Ground-state phase diagram of the Ising model on the strained honeycomb lattice

The infinite strained honeycomb lattice has sites (0,0), (0,2), repeated with periods (1,3) and (−1,3), with metric R² = 4x² + y². Each site has a spin σ = ±1, and H = Σ J σᵢσⱼ + Σ Y σᵢσⱼσₖσₗ, counting each pair once, with couplings labelled by symmetry class. Y acts on every image of the 4-site cluster (1,−1), (0,0), (2,0), (0,2) (2 per site).

class | R² | example | pairs per site
1 | 4 | (0,0) to (0,2) | 1/2
2 | 5 | (1,−1) to (0,0) | 1
4 | 16 | (0,0) to (2,0) | 1

Bound the ground-state energy per site, E₀, for all real J₁, J₂, J₄ and Y.

With spatial averages C = ⟨σᵢσⱼ⟩ and U = ⟨σᵢσⱼσₖσₗ⟩, the energy per site is E = (1/2)J₁C₁ + J₂C₂ + J₄C₄ + 2YU. An inequality that holds in every state of a small cluster can be averaged over all the cluster's symmetry images. That makes it a linear constraint on these moments in any configuration, periodic or not. Below, a, b, c, … are the values on a cluster's sites, in order, and brackets give the classes of their pairs.

On the triangle a (1,−1), b (0,0), c (2,0) [ab, ac in class 2; bc in 4], ⟨(b+c−a)²⟩ = 3 − 4C₂ + 2C₄ ≥ 1, as the sum is odd, so L₁ = 1 − 2C₂ + C₄ ≥ 0.
On the sites of L₁, (a+b+c)² ≥ 1 gives L₂ = 1 + 2C₂ + C₄ ≥ 0.
On the 4-site cluster a (1,−1), b (0,0), c (2,0), d (0,2), add these lines, whose means follow the arrows:
  −bd → −C₁
  −ac → −C₂
  abcd → U
Over 2⁴ states the least sum is −1, so L₃ = 1 − C₁ − C₂ + U ≥ 0.
On the sites of L₃, add:
  −bd → −C₁
  ac → C₂
  −abcd → −U
Over 2⁴ states the least sum is −1, so L₄ = 1 − C₁ + C₂ − U ≥ 0.
On the sites of L₃, add:
  bd → C₁
  −ac → −C₂
  −abcd → −U
Over 2⁴ states the least sum is −1, so L₅ = 1 + C₁ − C₂ − U ≥ 0.
On the sites of L₃, add:
  bd → C₁
  ac → C₂
  abcd → U
Over 2⁴ states the least sum is −1, so L₆ = 1 + C₁ + C₂ + U ≥ 0.
On a (1,−1), b (0,0), c (2,0), d (0,2), e (2,2), add:
  de → C₄
  −(abcd + abce) → −2U
Over 2⁵ states the least sum is −1, so L₇ = 1 + C₄ − 2U ≥ 0.
On the sites of L₇, add:
  de → C₄
  abcd + abce → 2U
Over 2⁵ states the least sum is −1, so L₈ = 1 + C₄ + 2U ≥ 0.

These, with the obvious 1 − C₄ ≥ 0, enclose a polytope with 6 vertices. As E is linear, its least value at a vertex bounds E₀ from below.

vertex | k with Lₖ = 0 | C₁ | C₂ | C₄ | U | E
I | 1, 3, 4, 5, 7 | 1 | 1 | 1 | 1 | (J₁ + 2J₂ + 2J₄ + 4Y)/2
II | 2, 4, 5, 6, 7 | −1 | −1 | 1 | 1 | (2J₄ + 4Y − J₁ − 2J₂)/2
III | 1, 2, 3, 4, 7, 8 | 1 | 0 | −1 | 0 | (J₁ − 2J₄)/2
IV | 2, 3, 4, 6, 8 | 1 | −1 | 1 | −1 | (J₁ − 2J₂ + 2J₄ − 4Y)/2
V | 1, 3, 5, 6, 8 | −1 | 1 | 1 | −1 | (2J₂ + 2J₄ − J₁ − 4Y)/2
VI | 1, 2, 5, 6, 7, 8 | −1 | 0 | −1 | 0 | (−J₁ − 2J₄)/2

Periodic structures realize these:
I: σ = +1 everywhere.
II: σ = −1 only where y ≡ 2 mod 3 (2-site cell).
III: σ = −1 only where 3x − y ≡ 0, 10 mod 12 (4-site cell).
IV: σ = −1 only where x ≡ 0 mod 2 (4-site cell).
V: σ = −1 only where y ≡ 0, 5 mod 6 (4-site cell).
VI: σ = −1 only where x + y ≡ 0 mod 4 (4-site cell).

As all 6 are realized, the bound is always exact. A realized vertex is a ground state wherever no adjacent vertex (in brackets) is lower, for example:
IV: J₂ + 2Y ≥ 0 (I), 4Y ≥ J₁ (II), J₂ + 2Y ≥ 2J₄ (III), 2J₂ ≥ J₁ (V), J₂ + 2Y ≥ J₁ + 2J₄ (VI).
V: J₁ + 4Y ≥ 0 (I), 2Y ≥ J₂ (II), J₁ + 2Y ≥ J₂ + 2J₄ (III), J₁ ≥ 2J₂ (IV), 2Y ≥ J₂ + 2J₄ (VI).
VI: J₁ + J₂ + 2J₄ + 2Y ≥ 0 (I), 2J₄ + 2Y ≥ J₂ (II), J₁ ≥ 0 (III), J₁ + 2J₄ ≥ J₂ + 2Y (IV), J₂ + 2J₄ ≥ 2Y (V).

The last table starts from the box in which each moment has its own range, and admits the Lₖ by cluster size. It counts the region's vertices and those that a structure realizes. The searches whose results were kept took 0.6 s.

inequalities | vertices | realized | relative volume
none | 16 | 4 | 6.00
up to 3 sites | 12 | 4 | 3.00
up to 4 sites | 8 | 6 | 1.25
up to 5 sites | 6 | 6 | 1.00